Rydberg blockade on a 9-site patch of the kagome lattice, at detuning Δ = 4

9 atoms sit on a triangular grid of spacing 1 (dots are empty):
   .   .   1   .
 .   .   2   3   4
   .   5   .   .
 6   7   .   .   .
   8   .   .   .
 .   9   .   .   .
A radius of 2.3 blockades 19 pairs: 1–2, 1–3, 1–4, 1–5, 2–3, 2–4, 2–5, 2–7, 3–4, 3–5, 5–6, 5–7, 5–8, 6–7, 6–8, 6–9, 7–8, 7–9, 8–9. No such pair may be doubly excited. In units of half the Rabi frequency, H = −Σ σˣᵢ − Δk on the allowed configurations, where k counts excited atoms and Δ = 4. Bound the lowest energy E₀.

Bounds, including those on Hψ/ψ, ⟨k⟩ and the cliques' levels, are rounded outwards (lower ones down, upper ones up). Widths come from the printed bounds.

Keeping the blockade only inside the cliques {1,2,3,4}, {5,6,7,8}, {9} enlarges the space, which can only lower the energy. Each clique is then a superatom whose drive grows as √size, with lowest level −(4 + √(16 + 4×4))/2 > −4.829 and −(4 + √(16 + 4×1))/2 > −4.237, so E₀ ≥ −2×4.829 − 4.237 = −13.895.

Off-diagonal elements are ≤ 0, so E₀ ≥ min Hψ/ψ for any ψ > 0 (Barta). The N(k) configurations with k excitations leave at most F(k) atoms free to be excited. Take ψ = 1.54ᵏ. Then Hψ/ψ (last column) is lowest for an excited set that leaves the most free:
k | N | such a set | its free atoms | F | −k/1.54 − 4k − 1.54F ≥
0 | 1 | {} | {1…9} | 9 | −13.86
1 | 9 | {4} | {5…9} | 5 | −12.35
2 | 17 | {4,5} | {9} | 1 | −10.84
3 | 1 | {4,5,9} | {} | 0 | −13.95
So this ψ gives E₀ ≥ −13.95. From above, ψ = 22ᵏ weights the rows by N×484ᵏ, mostly k = 2 (3.39%) and k = 3 (96.60%). The unrounded weights give ⟨k⟩ ≥ 2.9659, so E₀ ≤ −(4 + 2/22)⟨k⟩ ≤ −12.13.

Now let ψ be any function of k. Barta gives E₀ ≥ −12.84 if every ratio r(k) = ψ(k+1)/ψ(k) has F(k)r(k) ≤ 12.84 − 4k − k/r(k−1). Rounding each down:
  r(0) = 12.84/9 → 1.426
  r(1) = (12.84 − 4 − 1/1.426)/5 → 1.627
  r(2) = (12.84 − 8 − 2/1.627)/1 → 3.61
and finally 12.84 − 12 − 3/3.61 ≈ 0.0090 ≥ 0. This is a tridiagonal eigenproblem with squared off-diagonals (k+1)F(k) = 9, 10, 3. Rayleigh's upper bound replaces F(k) by its mean (k+1)N(k+1)/N(k), giving 9, 2²×17/9 ≈ 7.56, 3²×1/17 ≈ 0.529.

Or each excited atom brings its own factor:
atoms | neighbours | factor | true occupation ≈
4, 9 | 4: {1,2,3} | 3.47 | 0.95
1, 3, 6, 8 | 1: {2,3,4,5} | 0.41 | 0.0002
2, 7 | 2: {1,3,4,5,7} | 0.41 | 0.0002
5 | 5: {1,2,3,6,7,8} | 3.47 | 0.94
Of the 28 configurations, none is worse than the first of these three:
  {2,6} excited, none free: −8 − 2/0.41 ≥ −12.879
  {1,6} excited, none free: −8 − 2/0.41 ≥ −12.879
  none excited, all free: −6×0.41 − 3×3.47 ≥ −12.870
So E₀ ≥ −12.879, against −13.95 with one factor.

Barta's and Rayleigh's bounds, each optimized separately, with parameters counted after symmetry and widths relative to the 0.71238 that driving provably gains below −12:
  ψ(k), from the two tridiagonal eigenvalues (3 parameters): [−12.8327, −12.1680], 93%
  a factor per excited atom (4 parameters): [−12.8655, −12.7120], 22%
  × a function of k (6 parameters): [−12.7209, −12.7122], 1.2%
  × a factor per free atom (9 parameters): [−12.71321, −12.71237], 0.12%
  × pair factors at distance 2 in the blockade graph (10 parameters): [−12.71307, −12.71237], 0.098%
  eigenvector (all 28 configurations): [−12.71239, −12.71238]

Eigenvectors also give E₀ ≥ −12.0056 at Δ = 3.75 and −13.4238 at 4.25. By concavity in Δ, the ground state's ⟨k⟩ lies between 4(12.71238 − 12.0056) = 2.82712 and 4(13.4238 − 12.71238) = 2.84568. So a measurement finds the one maximum independent set with probability ≥ ⟨k⟩ − 2 ≥ 0.82712 (numerically 0.85).